18 particles with the Riesz repulsion 1/r⁶ in a periodic 2D cell

18 identical classical particles lie in a periodic cell of area 18, which is a 60° rhombus. They and their images interact by v(r) = 1/r⁶. Enclose e₀, the least value of the energy per particle e.

Bounds, including those on the frustration, are rounded outwards (lower ones down, upper ones up). Gaps come from the printed bounds.

The edges are 4.559, 4.559, and the wave exp(2πik·x) with indices (n₁ n₂) has k² = q/15.588, where q = n₁² + n₂² − n₁n₂. Take Ewald's split v = s + w with s = ∫ exp(−τr²) τ² dτ/Γ(3) over τ > π, and let a hat denote the Fourier transform. Then e = b + ½ Σ s(r) + ½ Σ m ŵ(k). The first sum is over a particle's partners and images, averaged over particles, and the second over k ≠ 0, with m = |Σ exp(2πik·x)|²/324. The constant is b = [ŵ(0) − w(0)]/2 = 1.2919. Both sums are nonnegative, so e₀ ≥ 1.291.

A Bravais lattice fits if its reciprocal basis has integer indices with determinant ±18. The best found are:
basis | q | first three r (partners) | ½ Σ s | ½ Σ m ŵ | e, at most
(1 4) (5 2) | 13, 19 | 0.913 (2), 1.104 (2), 1.34 (2) | 1.0470 | 0.2784 | 2.618
(4 2) (1 5) | 12, 21 | 0.877 (2), 1.161 (2), 1.316 (2) | 1.3415 | 0.3207 | 2.955
(3 0) (4 6) | 9, 28 | 0.76 (2), 1.34 (2), 1.41 (2) | 3.80 | 0.60 | 5.70
(3 0) (3 6) | 9, 27 | 0.76 (2), 1.316 (2), 1.52 (6) | 3.80 | 0.60 | 5.70
The best of 304 numerical descents is lower by 0.369. A particle's nearest partners average 0.67 at 0.98, 1.33 at 1.04, 3 at 1.07 and 0.67 at 1.10, and its verified energy gives e₀ ≤ 2.249.

Following Delsarte and Yudin, move a function g(x) = Σ g_k cos(2πk·x)/18 from the first sum to the second. Both stay nonnegative if g lies below s summed over images and g_k ≥ −ŵ(k), and the bound rises by [g₀ − g(0)]/2. Linear programs find g, and Taylor bounds on boxes prove the inequality. Gaps are relative to the 0.957 between b and the upper bound. Unused waves have g_k = 0, so their ½ Σ m ŵ is dropped, which is listed for the best trial on the same scale. The relaxed (dual) optimum can give an unused wave an impossible m ≤ −0.002, and the first with k² < 5.5 is named.
q up to | waves | lower bound | gap | dropped | violated | seconds
4 | 18 | 1.482 | 80% | 22% | m(3 2) = −0.25 | 0.1
9 | 36 | 1.826 | 44% | 19% | m(4 2) = −0.068 | 0.2
16 | 60 | 1.933 | 33% | 16% | m(5 5) = −0.12 | 0.2
31 | 120 | 2.089 | 17% | under 0.1% | m(6 6) = −0.077 | 0.2
52 | 198 | 2.102 | 15% | under 0.1% | m(9 8) = −0.0098 | 0.3
76 | 282 | 2.102 | 15% | under 0.1% | m(10 7) = −0.074 | 0.1
So 2.102 ≤ e₀ ≤ 2.249.

Some waves of the best certificate, with m averaged over those related by symmetry (uncertified; 0 means zero within the solvers' tolerance):
indices | number | q | k | ŵ | ŵ + g_k | m, relaxed | m, trial
(1 1) | 6 | 1 | 0.253 | 5.44 | 8.75 | 0 | 0.00093
(2 1) | 6 | 3 | 0.439 | 2.95 | 4.84 | 0 | 0.0016
(2 2) | 6 | 4 | 0.507 | 2.22 | 3.60 | 0 | 0.0017
(3 2) | 12 | 7 | 0.670 | 0.987 | 1.32 | 0 | 0.0042
(3 3) | 6 | 9 | 0.760 | 0.590 | 0.661 | 0 | 0.0046
(4 2) | 6 | 12 | 0.877 | 0.279 | 0.071 | 0 | 0.017
(4 3) | 12 | 13 | 0.913 | 0.218 | 0.055 | 0 | 0.011
(4 4) | 6 | 16 | 1.013 | 0.106 | 0 | 0.31 | 0.0026
(5 3) | 12 | 19 | 1.104 | 0.0522 | 0 | 0.32 | 0.48
(5 4) | 12 | 21 | 1.161 | 0.0327 | 0 | 0.018 | 0.0015
(5 5) | 6 | 25 | 1.266 | 0.0130 | 0 | 0.0013 | 0.0020
(6 3) | 6 | 27 | 1.316 | 0.00826 | 0.073 | 0 | 0.0027
Over all waves, and from unrounded values, the trial's ½ Σ (ŵ + g_k) m is 82% of the gap, with 23% from (3 2), and its pairs' s − g is the rest.

The infinite triangular crystal has e = 2.071. This cell provably frustrates it, by between 0.031 and 0.18 per particle.